Certifying the spin gap of a C₉H₉ radical with one triangle in the Hubbard model

The molecule is C₉H₉, with the SMILES [CH2]C=C1C(C=C)=C1C=C. Its nine carbons, numbered in that order, have one π orbital each, and the nine bonds are 1–2–3–4–5–6, 7–8–9, 3–7 and 4–7. The Hamiltonian is H = −t Σ hᵢⱼ + U Σ nᵢ↑nᵢ↓, where hᵢⱼ = Σσ (c†ᵢσ cⱼσ + h.c.) hops along a bond. Here t = 1 and U = 3, so energies are in units of t.

For nine π electrons in this finite lattice model, E(S) is the lowest energy with total spin S. Which spin lies lowest, and by how much?

Bounds are rounded outwards (lower ones down, upper ones up). Gaps and percentages come from the rounded numbers.

The Hückel levels are −2.481, −1.247 (twice), −0.689, 0.445 (twice), 1.170 and 1.802 (twice), so nine free electrons leave an open shell, with one in the two orbitals at 0.445. The odd ring on atoms 3, 4 and 7 puts the graph outside Lieb's theorem. The table has the first four of the five possible spins.

S | multiplets | free electrons | E(S) ≤ (numerical eigenvector)
1/2 | 8,820 | −10.88 | −5.837
3/2 | 5,760 | −9.75 | −5.298
5/2 | 1,215 | −7.33 | −3.910
7/2 | 80 | −4.28 | −2.294

The trial states suggest Δ = E(3/2) − E(1/2) ≈ 0.539, but a positive lower bound on Δ needs a lower bound on E(3/2) above −5.837. We minimize ⟨H⟩ over moments for which ⟨A†B⟩ is a positive semidefinite matrix, and verify the dual solution in interval arithmetic. The sector enters as ⟨A†Z⟩ = 0 for Z = Σnᵢ − 9 and the total Sᶻ − S and S⁺, which annihilate a multiplet's top state. Moments are averaged over the six permutations of the atoms that preserve H. Rung 0 draws A and B from 1, cᵢσ, nᵢ, nᵢ↑nᵢ↓, cᵢ↑cᵢ↓ and the spins Sᵢ, and each later rung adds a family, all together with adjoints, spin-rotated images and i ↔ j.

rung | added | moments | seconds | E(1/2) ≥ | E(3/2) ≥ | Δ ≥ | Δ ≤
0 | – | 117 and 117 | 0.1 | −10.801 | −9.739 | −3.902 | 5.503
1 | nᵢ↓cᵢ↑ on the 9 atoms | 165 and 165 | 0.2 | −6.611 | −5.856 | −0.019 | 1.313
2 | Sᶻᵢcⱼ↑ + S⁻ᵢcⱼ↓ on the 9 bonds | 316 and 316 | 0.6 | −6.173 | −5.512 | 0.325 | 0.875
3 | Sᶻᵢcₖ↑ + S⁻ᵢcₖ↓ on the 9 pairs i, k two bonds apart | 557 and 557 | 3.2 | −6.047 | −5.468 | 0.369 | 0.749
4 | nᵢcⱼ↑ on the 9 bonds | 831 and 831 | 7.8 | −6.023 | −5.421 | 0.416 | 0.725
5 | c†ⱼ↓cᵢ↑cᵢ↓ on the 9 bonds | 1165 and 1165 | 13 | −5.970 | −5.386 | 0.451 | 0.672
6 | c†ᵢσ cⱼσ′ and cᵢσ cⱼσ′ on the 9 bonds | 1315 and 1315 | 17 | −5.967 | −5.383 | 0.454 | 0.669

Rung 2 is the first to prove Δ > 0, and the last bracket is 40% as wide as the expected gap. For the other spins, rung 1 without the condition on S⁺ gives E(S) ≥ −4.578 for all S ≥ 5/2. So the ground state is a doublet, and these bounds put every other spin at least 0.454 higher. The differences of each rung's two lower bounds, 0.755, 0.661, 0.579, 0.602, 0.584 and 0.584 from rung 1 on, are only estimates. At rung 6, a rotation-invariant mixture with only ⟨S²⟩ ≥ 15/4 has 621 moments and gives E(3/2) ≥ −5.891, a loss of 0.508. Keeping Sᶻ = 3/2 but dropping the condition on S⁺ gives −5.383, with no loss at these digits.

Some uncertified moments at rung 6, beside the symmetry-averaged trial states', are:

moment | S = 1/2, optimum | S = 1/2, trial | S = 3/2, optimum | S = 3/2, trial
⟨Sᶻ₁⟩ | 0.112 | 0.114 | 0.328 | 0.344
⟨Sᶻ₂⟩ | −0.015 | −0.027 | 0.033 | 0.015
⟨Sᶻ₃⟩ | 0.070 | 0.079 | 0.140 | 0.142
⟨h₁₂⟩ | 1.315 | 1.345 | 0.939 | 0.936
⟨h₂₃⟩ | 0.964 | 0.933 | 1.173 | 1.209
⟨h₃₄⟩ | 0.811 | 0.813 | 0.676 | 0.644
electrons per orbital at −1.247 | 1.844 | 1.840 | 1.786 | 1.796
electrons per orbital at −0.689 | 1.681 | 1.694 | 1.111 | 1.077
electrons per orbital at 0.445 | 0.648 | 0.645 | 0.951 | 0.971
electrons per orbital at 1.170 | 0.175 | 0.176 | 0.256 | 0.226
electrons per orbital at 1.802 | 0.123 | 0.125 | 0.125 | 0.127

For other values of U the first rungs give these lower bounds on Δ.

U | E(1/2) ≤ | E(3/2) ≤ | difference | rung 1 | rung 2 | rung 3 | rung 4 | rung 5 | rung 6
1 | −8.834 | −7.952 | 0.882 | 0.756 | 0.829 | 0.840 | 0.858 | 0.868 | 0.868
2 | −7.153 | −6.468 | 0.685 | 0.327 | 0.540 | 0.568 | 0.609 | 0.634 | 0.636
4 | −4.843 | −4.405 | 0.438 | −0.244 | 0.191 | 0.248 | 0.293 | 0.330 | 0.334
8 | −2.746 | −2.504 | 0.242 | −0.451 | 0.036 | 0.109 | 0.137 | 0.161 | 0.163
16 | −1.427 | −1.301 | 0.126 | −0.327 | 0.012 | 0.069 | 0.079 | 0.085 | 0.087